Onsager's bound for 13 fermions with twelve internal states around a charge 13

In atomic units and in the continuum, 13 fermions of unit mass, each with twelve internal states, around a fixed charge 13 have H = Σ (pᵢ²/2 − 13/rᵢ) + Σ 1/rᵢⱼ, with 78 pairs. Bound the lowest energy E.

Final and intermediate bounds are rounded outwards (lower ones down, upper ones up), with their coefficients rounded in the safe direction. Gaps and percentages come from the printed numbers.

1. Bare shells. The repulsion is positive and can be dropped. The levels −169/(2n²), with 12n² places each, fill as 12, 1, so E ≥ −(169/2)·(12 + 1/4) = −8281/8 ≥ −1035.2.

2. Screened shells. Let v = δ/(e^(δr) − 1). Lowering the centrifugal 1/r² to v² + δv makes −13v solvable (Eckart), with levels −(13/n − nδ/2)²/2 for all ℓ < n. Once n²δ ≥ 26 a level counts as 0, which is higher. Their filled sum is at least
S = −6(13 − δ/2)² = −1014 + 78δ − 3δ²/2, if δ ≥ 13/2, which unbinds n = 2 and leaves 1 of the 13 at zero energy.
A cloud with potential Q(1/r − v) turns p²/2 − 13/r into Q/13 of the screened operator plus 1 − Q/13 of the bare one, and each is filled separately.

3. Onsager's inequality. The kernel (1 − e^(−μr))/r < 1/r is positive definite, and completing its square about a potential u(r)/r with u(0) = 0 gives Σ 1/rᵢⱼ ≥ Σ u(rᵢ)/rᵢ − ½∫(u′² + u″²/μ²)dr − 13μ/2. For u = Q(1 − rv) the integral term is Q²(δ + δ³/(5μ²))(15 − π²)/36, and (15 − π²)/36 < 1/7. The best μ/δ is near (4Q²/455)^(1/3). Here and below, the rows show the best Q from a scan of integers, and a few others.
Q = 6, μ = 0.68δ: E ≥ (6/13)S − (7/13)·1035.2 − (36/7 + 36/(35·0.68²) + 13·0.68/2)δ ≥ −1025.5 + 24.21δ − 0.6924δ², at least −814.1 for δ = 17.
Q = 9, μ = 0.89δ: E ≥ (9/13)S − (4/13)·1035.2 − (81/7 + 81/(35·0.89²) + 13·0.89/2)δ ≥ −1020.6 + 33.72δ − 1.039δ², at least −747.1 for δ = 16.
Q = 13, μ = 1.1δ: E ≥ S − (169/7 + 169/(35·1.1²) + 13·1.1/2)δ ≥ −1014 + 42.71δ − 1.5δ², at least −710.1 for δ = 14.

4. A trial state. For this bound, take the filling 1s¹² 2s¹, which needn't be the atom's own. Average over determinants and drop exchange. By Newton's theorem each pair repels by at most ⟨1/r⟩ of its later member, so each subshell sees a point charge Z* and can be hydrogenic. Within a nodeless one there is a further factor 1 − C(4n, 2n)/16ⁿ, at most 5/8 for 1s. Some combination of hydrogenic 1s and 2s is orthogonal to the 1s already chosen, and serves as 2s with energy at most −Z*²/8.
1s¹²: Z* = 13 − 5.5·5/8 = 9.5625, energy −12·9.5625²/2 ≤ −548.6
2s¹: Z* = 13 − 12 = 1, energy −1²/8 ≤ −0.12
The sum is −548.72, and rounding up, E ≤ −548.7.

Result: −710.1 ≤ E ≤ −548.7. Relative to the trial state's total binding, 548.7, the gaps are 88.7% (no repulsion) and 29.4% (Onsager). Screening with Q = 13 closes 66.8% of the first gap.

Second case. 13 fermions of unit mass, each with twelve internal states, around a fixed charge 15 have H = Σ (pᵢ²/2 − 15/rᵢ) + Σ 1/rᵢⱼ, with 78 pairs.

1. Bare shells. The levels −225/(2n²), with 12n² places each, fill as 12, 1, so E ≥ −(225/2)·(12 + 1/4) = −11025/8 ≥ −1378.2.

2. Screened shells. Their filled sum is at least
S = −6(15 − δ/2)² = −1350 + 90δ − 3δ²/2, if δ ≥ 15/2, which unbinds n = 2 and leaves 1 of the 13 at zero energy.

3. One kernel for everything. The kernel w = 1/r − v has a positive Fourier transform (Mathieu's inequality), and w(0) = δ/2. So the w-energy of 13 unit charges and a central −Q, self-energies included, isn't negative: Σ 1/rᵢⱼ ≥ QΣ w(rᵢ) − (13 + Q²)δ/4.
Q = 6: E ≥ (2/5)S − (3/5)·1378.2 − (13/4 + 36/4)δ ≥ −1367.0 + 23.75δ − 0.6δ², at least −1132 for δ = 20.
Q = 9: E ≥ (3/5)S − (2/5)·1378.2 − (13/4 + 81/4)δ ≥ −1361.3 + 30.5δ − 0.9δ², at least −1102.9 for δ = 17.
Q = 13: E ≥ (13/15)S − (2/15)·1378.2 − (13/4 + 169/4)δ ≥ −1353.8 + 32.5δ − 1.3δ², at least −1151 for δ = 12.

4. Onsager's inequality. The kernel (1 − e^(−μr))/r < 1/r is positive definite, and completing its square about a potential u(r)/r with u(0) = 0 gives Σ 1/rᵢⱼ ≥ Σ u(rᵢ)/rᵢ − ½∫(u′² + u″²/μ²)dr − 13μ/2. The best μ/δ is near (4Q²/455)^(1/3).
Q = 6, μ = 0.68δ: E ≥ (2/5)S − (3/5)·1378.2 − (36/7 + 36/(35·0.68²) + 13·0.68/2)δ ≥ −1367.0 + 24.21δ − 0.6δ², at least −1122.8 for δ = 20.
Q = 9, μ = 0.89δ: E ≥ (3/5)S − (2/5)·1378.2 − (81/7 + 81/(35·0.89²) + 13·0.89/2)δ ≥ −1361.3 + 33.72δ − 0.9δ², at least −1045.6 for δ = 19.
Q = 13, μ = 1.1δ: E ≥ (13/15)S − (2/15)·1378.2 − (169/7 + 169/(35·1.1²) + 13·1.1/2)δ ≥ −1353.8 + 42.71δ − 1.3δ², at least −1003.3 for δ = 16.
Q = 14, μ = 1.2δ: E ≥ (14/15)S − (1/15)·1378.2 − (196/7 + 196/(35·1.2²) + 13·1.2/2)δ ≥ −1351.9 + 44.31δ − 1.4δ², at least −1001.4 for δ = 16.

5. A trial state.
1s¹²: Z* = 15 − 5.5·5/8 = 11.5625, energy −12·11.5625²/2 ≤ −802.1
2s¹: Z* = 15 − 12 = 3, energy −3²/8 ≤ −1.1
The sum gives E ≤ −803.2.

Result: −1001.4 ≤ E ≤ −803.2. Relative to the trial state's total binding, 803.2, the gaps are 71.6% (no repulsion), 37.3% (Onsager, one kernel) and 24.7% (Onsager). Screening with Q = 14 closes 65.5% of the first gap.

Uncertified slack: at Q = 14 and δ = 16 the true one-particle levels are 1s¹² −30.15, 2s¹ −0.34. They sum to about −362.1, against (14/15)S − (1/15)·1378.2 ≈ −366.3, so step 2 loses 4.2. A numerical mean field with exchange gives −814.7, which is 11.5 below the trial bound. That leaves 182.5 of the gap 198.2 to Onsager's step and that estimate's own error.